A sum of squares for spinless fermions on an infinite chain of period two

The c are fermion operators, and n = c†c. The number of particles is free. H is the sum of h over all shifts of the site numbers by multiples of 2. Enclose the ground-state energy per cell, e₀, for
  h = −n₁ − n₂ + n₁n₂ + n₂n₃ − (2c†₁c₂ + 2c†₂c₃ + h.c.)

Bounds are rounded outwards (lower ones down, upper ones up). Percentages come from the rounded numbers as printed.

The aim is to write the energy as a constant plus squares A†A, whose means cannot be negative. H is unchanged by complex conjugation and shifts. Average the ground state over the group that these generate, and write ≃ between operators that then have equal means. Then h ≃ −n₁ − n₂ − 4c†₁c₂ − 4c†₂c₃ + n₁n₂ + n₂n₃. Take
  A₁ = 2c₁ + 4c₂ − 9c₃ + 9c₄ − 6c₅ − n₃c₂
    A₁†A₁ = 4n₁ + 16n₂ + 81n₃ + 81n₄ + 36n₅ − 7n₂n₃ + (8c†₁c₂ − 18c†₁c₃ + 18c†₁c₄ − 12c†₁c₅ − 36c†₂c₃ + 36c†₂c₄ − 24c†₂c₅ − 81c†₃c₄ + 54c†₃c₅ − 54c†₄c₅ − 2n₃c†₁c₂ − 9n₃c†₂c₄ + 6n₃c†₂c₅ + h.c.) ≃ 121n₁ + 97n₂ − 146c†₁c₂ + 72c†₁c₃ + 36c†₁c₄ − 24c†₁c₅ − 180c†₂c₃ + 72c†₂c₄ − 48c†₂c₅ − 7n₂n₃ − 4n₃c†₁c₂ − 18n₃c†₂c₄ + 12n₃c†₂c₅
  A₂ = 6c†₁ + 12c†₂ + 9c†₃ + 3c†₄ − 2c†₅ − 3n₃c†₂
    A₂†A₂ = 274 − 36n₁ − 144n₂ − 144n₃ − 9n₄ − 4n₅ + 63n₂n₃ − (72c†₁c₂ + 54c†₁c₃ + 18c†₁c₄ − 12c†₁c₅ + 81c†₂c₃ + 36c†₂c₄ − 24c†₂c₅ + 27c†₃c₄ − 18c†₃c₅ − 6c†₄c₅ − 18n₃c†₁c₂ − 9n₃c†₂c₄ + 6n₃c†₂c₅ + h.c.) ≃ 274 − 184n₁ − 153n₂ − 198c†₁c₂ − 72c†₁c₃ − 36c†₁c₄ + 24c†₁c₅ − 150c†₂c₃ − 72c†₂c₄ + 48c†₂c₅ + 63n₂n₃ + 36n₃c†₁c₂ + 18n₃c†₂c₄ − 12n₃c†₂c₅
  A₃ = c†₂c₁ − 2n₂n₃
    A₃†A₃ = n₁ − n₁n₂ + 4n₂n₃ − (2n₃c†₁c₂ + h.c.) ≃ n₁ − n₁n₂ + 4n₂n₃ − 4n₃c†₁c₂
  A₄ = 2n₂ − n₄ + 2c†₃c₂ − 5n₃n₄
    A₄†A₄ = 8n₂ + n₄ − 4n₂n₃ − 4n₂n₄ + 35n₃n₄ − 20n₂n₃n₄ − (12n₄c†₂c₃ + h.c.) ≃ 9n₂ + 35n₁n₂ − 4n₂n₃ − 4n₂n₄ − 24n₄c†₂c₃ − 20n₂n₃n₄
  A₅ = c†₂c†₄ + 3c†₃c†₄ (a Q condition, as squares of pairs c†c† are called)
    A₅†A₅ = 10 − n₂ − 9n₃ − 10n₄ + n₂n₄ + 9n₃n₄ − (3c†₂c₃ − 3n₄c†₂c₃ + h.c.) ≃ 10 − 9n₁ − 11n₂ − 6c†₂c₃ + 9n₁n₂ + n₂n₄ + 6n₄c†₂c₃
Let W = A₁†A₁ + A₂†A₂ + 8A₃†A₃ + A₄†A₄ + 4A₅†A₅, and compare it with the energy term by term:
operator | coefficient in W | in 90h
c†₁c₂ | −146 − 198 = −344 | −360
c†₂c₃ | −180 − 150 + 4·(−6) = −354 | −360
n₁n₂ | 8·(−1) + 35 + 4·9 = 63 | 90
n₂n₃ | −7 + 63 + 8·4 − 4 = 84 | 90
n₁ | 121 − 184 + 8 + 4·(−9) = −91 | −90
n₂ | 97 − 153 + 9 + 4·(−11) = −91 | −90
c†₁c₃ | 72 − 72 = 0 | 0
c†₁c₄ | 36 − 36 = 0 | 0
c†₁c₅ | −24 + 24 = 0 | 0
n₃c†₁c₂ | −4 + 36 + 8·(−4) = 0 | 0
c†₂c₄ | 72 − 72 = 0 | 0
c†₂c₅ | −48 + 48 = 0 | 0
n₃c†₂c₄ | −18 + 18 = 0 | 0
n₃c†₂c₅ | 12 − 12 = 0 | 0
n₂n₄ | −4 + 4 = 0 | 0
n₂n₃n₄ | −20 | 0
n₄c†₂c₃ | −24 + 4·6 = 0 | 0
1 | 274 + 4·10 = 314 | 0
So 90h ≃ W − 314 + n₁ + n₂ − 16c†₁c₂ − 6c†₂c₃ + 27n₁n₂ + 6n₂n₃ + 20n₂n₃n₄. As ⟨W⟩ ≥ 0 and products of n's have means in [0, 1] and the other terms in [−½, ½], e₀ ≥ (−314 − 8 − 3)/90 = −65/18 ≥ −3.6112.

For an upper bound, take the state (unnormalized; a ket lists its sites' occupations, and its own creation operators stand in the order of those sites), repeated every four sites:
  2|1100⟩ + 5|1010⟩ + 4|1001⟩ + 4|0110⟩ + 5|0101⟩ + 2|0011⟩ on sites 1, 2, 3 and 4, with ⟨c†₁c₂⟩ = ⟨c†₃c₄⟩ = 4/9, ⟨c†₂c₃⟩ = 2/9, ⟨n₁n₂⟩ = ⟨n₃n₄⟩ = 2/45, ⟨n₂n₃⟩ = 8/45, ⟨n₁⟩ = ⟨n₂⟩ = ⟨n₄⟩ = ⟨n₃⟩ = 1/2
The blocks are created one after another. Between two of them, hopping has mean 0, and densities are independent. For two cells, this gives −8·(4/9) − 4·(2/9) = −40/9 from the hopping, 2·(2/45) + 8/45 + (1/2)·(1/2) = 31/60 from the interaction and −4·(1/2) = −2 from the site terms. So per cell ⟨h⟩ = −1067/360 ≤ −2.9638.

Hence −3.6112 ≤ e₀ ≤ −2.9638, a gap of 29% of the energy that the trial state gains by hopping (2.222 per cell). A ring of 12 sites gives −3.208 (uncertified).